Is Seidl's plan optimal for two electrons with a softened Coulomb repulsion?

On a continuous line, the unit cells from x = 0 to 10 have constant densities ρ = A 0.05, B 0.05, C 0.1, D 0.1, E 0.15, F 0.25, G 0.35, H 0.35, J 0.35, K 0.25. Pairs at distance d repel with w = 1/√(d² + 16). V is the least mean repulsion of any plan, a joint distribution of the 2 positions with density ρ.

Bounds on V are rounded outwards (lower ones down, upper ones up), and percentages come from the printed numbers. Numbers after “at least” are rounded down, and those after “within” up, as is the constant κ.

With ∫xρ = 13 and ∫x²ρ ≈ 95.07, the mean d² of a pair is at most 2(95.07 − 169/2) ≈ 21.1, which would need a fixed centre of mass. As w is falling and convex in d², V ≥ 0.164.

The running totals of ρ are 0.05, 0.1, 0.2, 0.3, 0.45, 0.7, 1.05, 1.4, 1.75, 2. Seidl's plan puts particles where they reach t and t + 1, for t uniform in (0, 1), moving linearly through
t | positions | repulsion, at the unrounded positions
0 | 0, 6.86 | 0.126
0.05 | 1, 7 | 0.139
0.1 | 2, 7.14 | 0.153
0.2 | 3, 7.43 | 0.168
0.3 | 4, 7.71 | 0.183
0.4 | 4.67, 8 | 0.192
0.45 | 5, 8.14 | 0.197
0.7 | 6, 8.86 | 0.203
0.75 | 6.14, 9 | 0.203
1 | 6.86, 10 | 0.197
Integrating over t gives V ≤ 0.18611723. The plan would be optimal if w were convex in d, but w is concave below d ≈ 2.83. The tangent at d = 5.09 stays under w down to 0, and using it on that stretch makes w convex and gives V ≥ 0.18178589. The two differ because neighbours come within 2.86.

A plan on cell centres becomes a continuous one, with the same distances, when all particles slide together across their cells. This one gives V ≤ 0.18629:
probability | cells | d | repulsion, rounded
0.05 | AH | 7 | 0.12403
0.05 | BH | 6 | 0.13868
0.1 | CH | 5 | 0.15617
0.1 | DJ | 5 | 0.15617
0.15 | EJ | 4 | 0.17678
0.1 | FJ | 3 | 0.20000
0.15 | FK | 4 | 0.17678
0.05 | GG | 0 | 0.25000
0.15 | GH | 1 | 0.24254
0.1 | GK | 3 | 0.20000

For a lower bound, take any plan and round each coordinate up or down at random, independently and without bias, to a mesh of spacing h. That adds a variance of h²/6 on average, so if w″ ≤ κ the repulsion rises by at most κh²/6 for each pair. Here w″ peaks at d² = 24, and κ = 0.00317 suffices. Whatever the plan, each cell's weight goes equally to its ends, giving node occupations m. So for any potential u on the nodes, the rounded plan costs at least the mesh bound, Σmu + min(repulsion − Σu), minimized over all their configurations. For h = 1, with an optimal u rounded:
x = 0, 1, 2, 3, 4, 5, 6, 7, 8, 9, 10: m = 0.025, 0.05, 0.075, 0.1, 0.125, 0.2, 0.3, 0.35, 0.35, 0.3, 0.125; u = 0, 0.01464, 0.03214, 0.04964, 0.07024, 0.09346, 0.11669, 0.12597, 0.10847, 0.08524, 0.06202
Rounded down, Σmu is 0.185964 and the minimum is −0.00194, with particles at 7 and 7.

Finer meshes, with upper bounds from sliding plans across cells of side h (the best of which stands for V in gap/V), give
h | nodes | mesh bound | κh²/6, rounded up | V ≥ | V ≤ | gap/V | time
1 | 11 | 0.18402 | 0.00053 | 0.18349 | 0.18629 | 1.5% | 0.01 s
1/2 | 21 | 0.18476 | 0.00014 | 0.18462 | 0.18518 | 0.30% | 0.01 s
1/4 | 41 | 0.184832 | 0.000034 | 0.184798 | 0.184966 | 0.091% | 0.01 s
1/8 | 81 | 0.184877 | 0.000009 | 0.184868 | 0.184910 | 0.023% | 0.03 s
1/16 | 161 | 0.1848852 | 0.0000021 | 0.1848831 | 0.1848942 | 0.0060% | 0.08 s
1/32 | 321 | 0.18488782 | 0.00000052 | 0.18488730 | 0.18488956 | 0.0012% | 0.2 s

In the finest mesh plan, particles can coincide, and the centre of mass has variance 1.3, against 1.7 in Seidl's. A particle's mean distance to its nearest neighbour, by its cell, is (uncertified)
cell | A | B | C | D | E | F | G | H | J | K
Seidl's plan | 6.43 | 5.57 | 4.79 | 4.07 | 3.43 | 3.00 | 3.47 | 4.33 | 3.01 | 3.00
mesh plan | 6.87 | 6.02 | 5.24 | 4.52 | 3.88 | 3.48 | 1.65 | 4.09 | 3.81 | 3.48

The best of these bounds are 0.18488730 ≤ V ≤ 0.18488956, so Seidl's plan is too high by at least 0.66%. Changing the range in w = 1/√(d² + s), and taking the better of the mesh h = 1/16 and the bounds from Seidl's plan:
s | V ≥ | V ≤ | Seidl's plan | which is
1 | 0.2777 | 0.2778 | 0.2778 | optimal, as the tangent at d = 1.28 leaves w unchanged at all its distances
6.25 | 0.231541 | 0.231552 | 0.231552 | within 0.0048%, but not proved optimal
42.25 | 0.1319 | 0.1320 | 0.1341 | too high by at least 1.5%
144 | 0.07859 | 0.07860 | 0.07958 | too high by at least 1.2%